Limits on short-range order in an alloy on the hexagonal lattice of chains

The infinite hexagonal lattice of chains consists of the integer points (x, y, z), with metric R² = 3x² + 3xy + 3y² + 2z². A fraction θ of the sites hold solute atoms (n = 1), and the rest host atoms (n = 0). Each symmetry class of pairs has a mean P = ⟨nᵢnⱼ⟩ and a Warren–Cowley parameter α = (P − θ²)/(θ − θ²).

class | R² | example | pairs per site
1 | 2 | (0,0,0) to (0,0,1) | 1
2 | 3 | (0,0,0) to (1,0,0) | 3
3 | 5 | (0,0,0) to (1,0,1) | 6
5 | 9 | (0,0,0) to (1,1,0) | 3

Bound α₅ from both sides, over all arrangements with (θ, α₁, α₂, α₃) = (1/2, −0.4, 0.6, −0.8), (1/2, −0.1, −0.25, 0.1), (1/2, −0.9, 0.75, −0.75), (1/5, 0.75, −0.25, −0.15) or (2/5, −0.4, 0.4, −0.5).

An inequality that holds in every state of a small cluster can be averaged over all the cluster's symmetry images. That makes it a linear constraint on the moments (θ, P₁, P₂, P₃, P₅) in any configuration, periodic or not. Below, a, b, c, … are the values on a cluster's sites, in order, and brackets give the classes of their pairs. Coexisting domains of periodic structures attain any weighted mean of their moments.

For (1/2, −0.4, 0.6, −0.8), P = (1 + α)/4.
Trivially P₁ ≥ 0, so α₁ ≥ −1. Let I be solute atoms only where y + z ≡ 0 mod 2 (2-site cell, space group Immm), with moments (1/2, 0, 1/6, 1/3, 1/6). Pure I attains it.
On the pair a (0,0,0), b (0,0,1) [in class 1], L₁ = ⟨b(1−a)⟩ = θ − P₁ ≥ 0.
P₁ = θ − L₁ ≤ 1/2, so α₁ ≤ 1. Let II be the pure host, with moments (0, 0, 0, 0, 0). Let III be the pure solute, with moments (1, 1, 1, 1, 1). The mixture (1/2) II + (1/2) III attains it.

Now fix α₁ = −0.4, so that P₁ = 3/20.
On the equilateral triangle a (0,0,0), b (1,0,0), c (0,1,0) [all pairs in class 2], the integer N = a+b+c has ⟨N⟩ = 3θ and ⟨N²⟩ = 3θ + 6P₂, so (N−1)(N−2) ≥ 0 gives L₂ = 1 − 3θ + 3P₂ ≥ 0.
P₂ = (3θ + L₂ − 1)/3 ≥ 1/6, so α₂ ≥ −1/3. Let IV be solute atoms only where x − y ≡ 0 mod 3 (3-site cell, space group P6/mmm), with moments (1/3, 1/3, 0, 0, 1/3). Let V be host atoms only where x − y ≡ 0 mod 3 (3-site cell, space group P6/mmm), with moments (2/3, 2/3, 1/3, 1/3, 2/3). The mixture (3/20) IV + (7/10) I + (3/20) V attains it.
On (0,0,0), (1,0,0) [in class 2], L₃ = ⟨b(1−a)⟩ = θ − P₂ ≥ 0.
P₂ = θ − L₃ ≤ 1/2, so α₂ ≤ 1. Let VI be solute atoms only where z ≡ 0 mod 2 (2-site cell, space group P6/mmm), with moments (1/2, 0, 1/2, 0, 1/2). The mixture (3/20) II + (7/10) VI + (3/20) III attains it.

Now fix α₂ = 0.6, so that P₁ = 3/20 and P₂ = 2/5.
On (0,0,0), (1,0,0), (0,0,1) [ac in class 1; ab in 2; bc in 3], (b+c−a)(b+c−a−1) ≥ 0 gives L₄ = θ − P₁ − P₂ + P₃ ≥ 0.
P₃ = P₁ + P₂ + L₄ − θ ≥ 1/20, so α₃ ≥ −4/5. The mixture (3/20) IV + (7/10) VI + (3/20) V attains it.
On the sites of L₄, (a−b+c)(a−b+c−1) ≥ 0 gives L₅ = θ + P₁ − P₂ − P₃ ≥ 0.
P₃ = θ + P₁ − P₂ − L₅ ≤ 1/4, so α₃ ≤ 0. The mixture (3/20) II + (3/10) I + (2/5) VI + (3/20) III attains it.

Now fix α₃ = −0.8, so that P₁ = 3/20, P₂ = 2/5 and P₃ = 1/20.
On (0,0,0), (1,1,0), (1,0,1) [ac, bc in 3; ab in 5], (a+b+c−1)(a+b+c−2) ≥ 0 gives L₆ = 1 − 3θ + 2P₃ + P₅ ≥ 0.
P₅ = 3θ + L₆ − 1 − 2P₃ ≥ 2/5, so α₅ ≥ 3/5. Let VII be solute atoms only where y ≡ 0 mod 2 (2-site cell, space group Pmmm), with moments (1/2, 1/2, 1/6, 1/6, 1/6). The mixture (7/10) VI + (3/10) VII attains it.
On (0,0,0), (1,1,0) [in class 5], L₇ = ⟨b(1−a)⟩ = θ − P₅ ≥ 0.
P₅ = θ − L₇ ≤ 1/2, so α₅ ≤ 1. The mixture (3/20) IV + (7/10) VI + (3/20) V attains it. These bounds on α₅ span 20% of a lone pair's range, −1 to 1. They rule out α₅ = 0.

For (1/2, −0.1, −0.25, 0.1), P = (1 + α)/4, so P₁ = 9/40, P₂ = 3/16 and P₃ = 11/40.
On (2,0,0), (0,1,0), (1,2,0) [all pairs in class 5], (a+b+c−1)(a+b+c−2) ≥ 0 gives L₈ = 1 − 3θ + 3P₅ ≥ 0.
P₅ = (3θ + L₈ − 1)/3 ≥ 1/6, so α₅ ≥ −1/3. Let VIII be solute atoms only where y + 2z ≡ 0, 1 mod 4 (4-site cell, space group Cmcm), with moments (1/2, 0, 1/3, 1/6, 1/6). Let IX be solute atoms only where y ≡ 0, 1 mod 4 (4-site cell, space group Pmma), with moments (1/2, 1/2, 1/3, 1/3, 1/6). The mixture (43/80) I + (1/80) VIII + (27/80) VII + (9/80) IX attains it.
P₅ = θ − L₇ ≤ 1/2, so α₅ ≤ 1. Let X be solute atoms only where 2x − 2y + 3z ≡ 0, 1, 2 mod 6 (6-site cell, space group P6/mmm), with moments (1/2, 0, 1/6, 1/3, 1/2). The mixture (9/32) IV + (87/160) X + (1/160) VI + (9/80) V + (9/160) III attains it. These bounds on α₅ span 67% of a lone pair's range, −1 to 1.

For (1/2, −0.9, 0.75, −0.75), P = (1 + α)/4, so P₁ = 1/40, P₂ = 7/16 and P₃ = 1/16.
On a (1,−1,0), b (−1,0,0), c (0,0,0), d (0,1,0), e (0,0,1) [ce in 1; ac, bc, cd in 2; ae, be, de in 3; ab, ad, bd in 5], N = a+b−c+d+e has ⟨N⟩ = 3θ and ⟨N²⟩ = 5θ − 2P₁ − 6P₂ + 6P₃ + 6P₅, so (N−1)(N−2) ≥ 0 gives L₉ = 1 − 2θ − P₁ − 3P₂ + 3P₃ + 3P₅ ≥ 0.
P₅ = (2θ + P₁ + 3P₂ + L₉ − 1 − 3P₃)/3 ≥ 23/60, so α₅ ≥ 8/15. The mixture (3/10) VIII + (13/20) VI + (1/40) VII + (1/40) IX attains it.
P₅ = θ − L₇ ≤ 1/2, so α₅ ≤ 1. The mixture (3/80) IV + (3/20) X + (4/5) VI + (1/80) III attains it. These bounds on α₅ span 23% of a lone pair's range, −1 to 1. They rule out α₅ = 0.

For (1/5, 0.75, −0.25, −0.15), P = (1 + 4α)/25, so P₁ = 4/25, P₂ = 0 and P₃ = 2/125.
On a (0,0,0), b (1,0,0), c (0,1,0), d (1,1,0), e (1,0,1), f (0,1,1) [be, cf in 1; ab, ac, bc, bd, cd, ef in 2; ae, af, bf, ce, de, df in 3; ad in 5], N = a+b+c+d−e−f has ⟨N⟩ = 2θ and ⟨N²⟩ = 6θ − 4P₁ + 12P₂ − 12P₃ + 2P₅, so N(N−1) ≥ 0 gives L₁₀ = 2θ − 2P₁ + 6P₂ − 6P₃ + P₅ ≥ 0.
P₅ = 2P₁ + 6P₃ + L₁₀ − 2θ − 6P₂ ≥ 2/125, so α₅ ≥ −3/20. Let XI be solute atoms only at (0,0,0), with periods (1,0,1), (1,0,−1), (−1,2,1) (4-site cell, space group Fmmm), with moments (1/4, 0, 0, 1/12, 0). Let XII be solute atoms only at (0,0,0), with periods (0,0,1), (2,0,0), (0,2,0) (4-site cell, space group P6/mmm), with moments (1/4, 1/4, 0, 0, 0). Let XIII be solute atoms only where x − y + z ≡ 0 mod 3 (3-site cell, space group R-3m), with moments (1/3, 0, 0, 1/6, 1/3). The mixture (27/125) II + (12/125) XI + (16/25) XII + (6/125) XIII attains it.
P₅ = θ − L₇ ≤ 1/5, so α₅ ≤ 1. Let XIV be solute atoms only where 2x − 2y + 3z ≡ 0 mod 6 (6-site cell, space group P6/mmm), with moments (1/6, 0, 0, 0, 1/6). The mixture (47/125) II + (6/125) XIV + (12/125) XIII + (12/25) IV attains it. These bounds on α₅ span 92% of a lone pair's range, −1/4 to 1.

For (2/5, −0.4, 0.4, −0.5), P = (4 + 6α)/25, so P₁ = 8/125, P₂ = 32/125 and P₃ = 1/25.
On a (1,−1,0), b (−1,0,0), c (0,0,0), d (0,1,0), e (0,−1,1), f (0,0,1), g (1,0,1), k (−1,1,1), add these lines, whose means follow the arrows:
  −(c + f) − 2(a + b + d + e + g + k) → −14θ
  ae + af + ag + be + bf + bk + ce + cg + ck + df + dg + dk → 12P₃
  ab + ad + bd + eg + ek + gk → 6P₅
Over 2⁸ states the least sum is −4, so L₁₁ = 2 − 7θ + 6P₃ + 3P₅ ≥ 0.
P₅ = (7θ + L₁₁ − 2 − 6P₃)/3 ≥ 14/75, so α₅ ≥ 1/9. Let XV be solute atoms only where y + 3z ≡ 0, 1 mod 6 (6-site cell, space group Imma), with moments (1/3, 0, 2/9, 0, 1/9). Let XVI be solute atoms only where x − y + 4z ≡ 0, 1, 2 mod 8 (8-site cell, space group Cmmm), with moments (3/8, 0, 5/24, 1/24, 1/8). The mixture (39/125) XV + (48/125) XVI + (2/125) VIII + (4/25) VI + (16/125) VII attains it.
P₅ = θ − L₇ ≤ 2/5, so α₅ ≤ 1. Let XVII be solute atoms only where 2x − 2y + 3z ≡ 0, 2 mod 6 (6-site cell, space group P6/mmm), with moments (1/3, 0, 1/6, 0, 1/3). The mixture (21/125) XIV + (9/125) XVII + (24/125) IV + (3/25) X + (56/125) VI attains it. These bounds on α₅ span 53% of a lone pair's range, −2/3 to 1. They rule out α₅ = 0.

The searches whose results were kept took 0.5 s, with candidate clusters and inequalities already listed.